First hole band in a continuum model of alternately twisted trilayer MoTe₂ at 2.5°

Take a moiré period of 8.1 nm and a mass of 0.6 mₑ, rounded so that a wave p = (h, j), in reciprocal vectors 60° apart, costs 51|p|² = 51(h² + hj + j²) meV. Summing over g = (1, 0), (−1, 1), (0, −1), and with illustrative couplings, one valley's holes see −22 Σ cos(g·r + 90°) in layer 1, −44 Σ cos(g·r − 90°) in layer 2 and −22 Σ cos(g·r + 90°) in layer 3. Tunnelling out of layer 2 multiplies by −9 Σ exp(iq·r), over q = (−1/3, −1/3), (2/3, −1/3), (−1/3, 2/3). Bloch vector k has p = k + G + K in layers 1 and 3 and k + G − K in layer 2, with K = (1/3, 1/3). G is any reciprocal vector. With bands E₁(k) ≤ E₂(k) ≤ …, bound the first one's width W and the gap Δ = min E₂ − max E₁, and test whether the band is topological.

Bounds not marked as approximate are rounded outwards (lower ones down, upper ones up), scaled squared distances up and margins down. Percentages and bounds on W and Δ come from the printed numbers.

The potential is at least −114.4 and the tunnelling at most 38.2 in norm, so H ≥ 51|p|² − 152.6. Using that on the waves beyond a cutoff, in the Schur complement, gives a lower matrix to set against Ritz's. At Γ and ±K, combine each wave with its turns by 120°, which takes (1, 0) to (−1, 1), and by 240°, weighted by 1, ωᵐ and ω²ᵐ, with ω = exp(2πi/3). H conserves this rotation index m, and the waves with |p|² ≤ 1/3 give these small matrices:

k | m | layer: diagonal entry | size of coupling | lowest level ≤ | with more waves
Γ | 0 | 1: 17 − 22 cos 90° = 17; 2: 17 − 44 cos 90° = 17; 3: 17 − 22 cos 90° = 17 | 18, 18 | −8.45 | [−14.13, −14.12]
Γ | 1 | 1: 17 − 22 cos 210° ≈ 36.053; 2: 17 − 44 cos 210° ≈ 55.105; 3: 17 − 22 cos 210° ≈ 36.053 | 9, 9 | 29.69 | [0.37, 0.38]
Γ | 2 | 1: 17 − 22 cos 330° ≈ −2.053; 2: 17 − 44 cos 330° ≈ −21.105; 3: 17 − 22 cos 330° ≈ −2.053 | 9, 9 | −27.47 | [−46.61, −46.60]
K | 0 | 1: 17 − 22 cos 90° = 17; 2: 0; 3: 17 − 22 cos 90° = 17 | 9√3, 9√3 | −15.12 | [−48.09, −48.08]
K | 1 | 1: 17 − 22 cos 330° ≈ −2.05; 3: 17 − 22 cos 330° ≈ −2.05 | 0 | −2.05 | [−12.19, −12.18]
K | 2 | 1: 17 − 22 cos 210° ≈ 36.053; 3: 17 − 22 cos 210° ≈ 36.053 | 0 | 36.06 | [4.38, 4.39]
−K | 0 | 1: 0; 2: 17 − 44 cos 90° = 17; 3: 0 | 9√3, 9√3 | −15.12 | [−23.75, −23.74]
−K | 1 | 2: 17 − 44 cos 330° ≈ −21.105 | – | −21.10 | [−46.43, −46.42]
−K | 2 | 2: 17 − 44 cos 210° ≈ 55.11 | – | 55.11 | [5.29, 5.30]

In the whole zone |k| ≤ 1/√3, and one lower matrix serves for all levels below −11 if the omitted waves lie higher:

waves | omitted waves at least | upper − lower for E₁ and E₂ at the corners
36 | 51(√(13/3) − 1/√3)² − 152.6 ≈ −37 | no bound
63 | 51(√(19/3) − 1/√3)² − 152.6 ≈ 39 | up to about 2.6
108 | 51(√(31/3) − 1/√3)² − 152.6 ≈ 202 | up to about 0.033
162 | 51(√(49/3) − 1/√3)² − 152.6 ≈ 459 | up to about 0.00022

The rotations and a mirror with complex conjugation leave 1/6 of the zone, a triangle with corners Γ = (0, 0), K′ = (2/3, −1/3) and K = (1/3, 1/3) (K′ is equivalent to −K). Cut it into cells, and let μ ≤ E₁ be the lower matrix's least eigenvalue. For any point c, μ − 51|k − c|² is concave in k, so its least value at the corners bounds the whole cell. With rounded entries, four triangles give E₁ ≥ −50.68:

corners | μ there | c | 51 × squared distance to c | least difference
Γ, (1/3, −1/6), (1/6, 1/6) | −46.61, −46.72, −47.29 | (0.17, 0.02) | 1.67, 1.59, 1.08 | −48.37
(1/6, 1/6), (1/3, −1/6), K | −47.29, −46.72, −48.09 | (0.33, 0.11) | 1.06, 3.86, 2.59 | −50.68
(1/3, −1/6), (1/2, 0), K | −46.72, −47.24, −48.09 | (0.33, 0.11) | 3.86, 1.14, 2.59 | −50.68
(1/3, −1/6), K′, (1/2, 0) | −46.72, −46.43, −47.24 | (0.49, −0.13) | 1.62, 1.87, 0.94 | −48.34

From above, freeze each cell's lowest state at its centre. Its energy is convex in k, so the corners prove E₁ ≤ −43.07:

corners | frozen state's energy there
Γ, (1/3, −1/6), (1/6, 1/6) | −45.06, −45.32, −45.68
(1/6, 1/6), (1/3, −1/6), K | −46.89, −43.10, −45.19
(1/3, −1/6), (1/2, 0), K | −43.07, −46.83, −45.23
(1/3, −1/6), K′, (1/2, 0) | −45.27, −44.82, −45.60

E₂ is bounded from below like E₁, after adding to the lower matrix a large multiple of the projector on the centre's lowest state, which has rank one. Conversely, E₁ ≤ −48.08947 at K, E₁ ≥ −46.42022 at −K and E₂ ≤ −23.74120 at −K, so Δ ≤ 22.67902 and W ≥ 1.66925. The slack is the distance to that, as a share of it. Now bisect the worst cell repeatedly, each half keeping its parent's bound if that is better. Here the corner values and distances aren't rounded.

triangles, at most | min E₁ ≥ | max E₁ ≤ | min E₂ ≥ | W ≤ | slack | time
4 | −50.63 | −43.07 | −23.97 | 7.56 | 353% | 0.7 s
16 | −48.13 | −45.68 | −23.75 | 2.45 | 47% | 3.2 s
64 | −48.0896 | −46.4117 | −23.7413 | 1.6779 | 0.52% | 8.2 s
256 | −48.08955 | −46.42007 | −23.74128 | 1.66948 | 0.014% | 14 s

So 1.66925 ≤ W ≤ 1.66948 and 22.67879 ≤ Δ ≤ 22.67902 meV. The band is isolated, with Δ/W ≥ 13, and has m = 2, 0 and 1 at Γ, K and −K. Up to sign, their sum is the Chern number modulo 3, so that is a multiple of 3, perhaps zero.

As the phase varies from its 90°, these are the lowest state's m and the least margin by which it lies below the next:

phase | Γ | K | −K
10° | 0, by 59 | 0, by 60 | 0, by 57
40° | 0, by 45 | 0, by 51 | 0, by 45
70° | 0, by 0.16 | 0, by 25 | 0, by 3.6
100° | 2, by 38 | 0, by 39 | 1, by 29
130° | 2, by 41 | 0, by 41 | 1, by 34
160° | 2, by 30 | 0, by 30 | 1, by 20

So bands 1 and 2 touch at Γ and −K between 70 and 100°.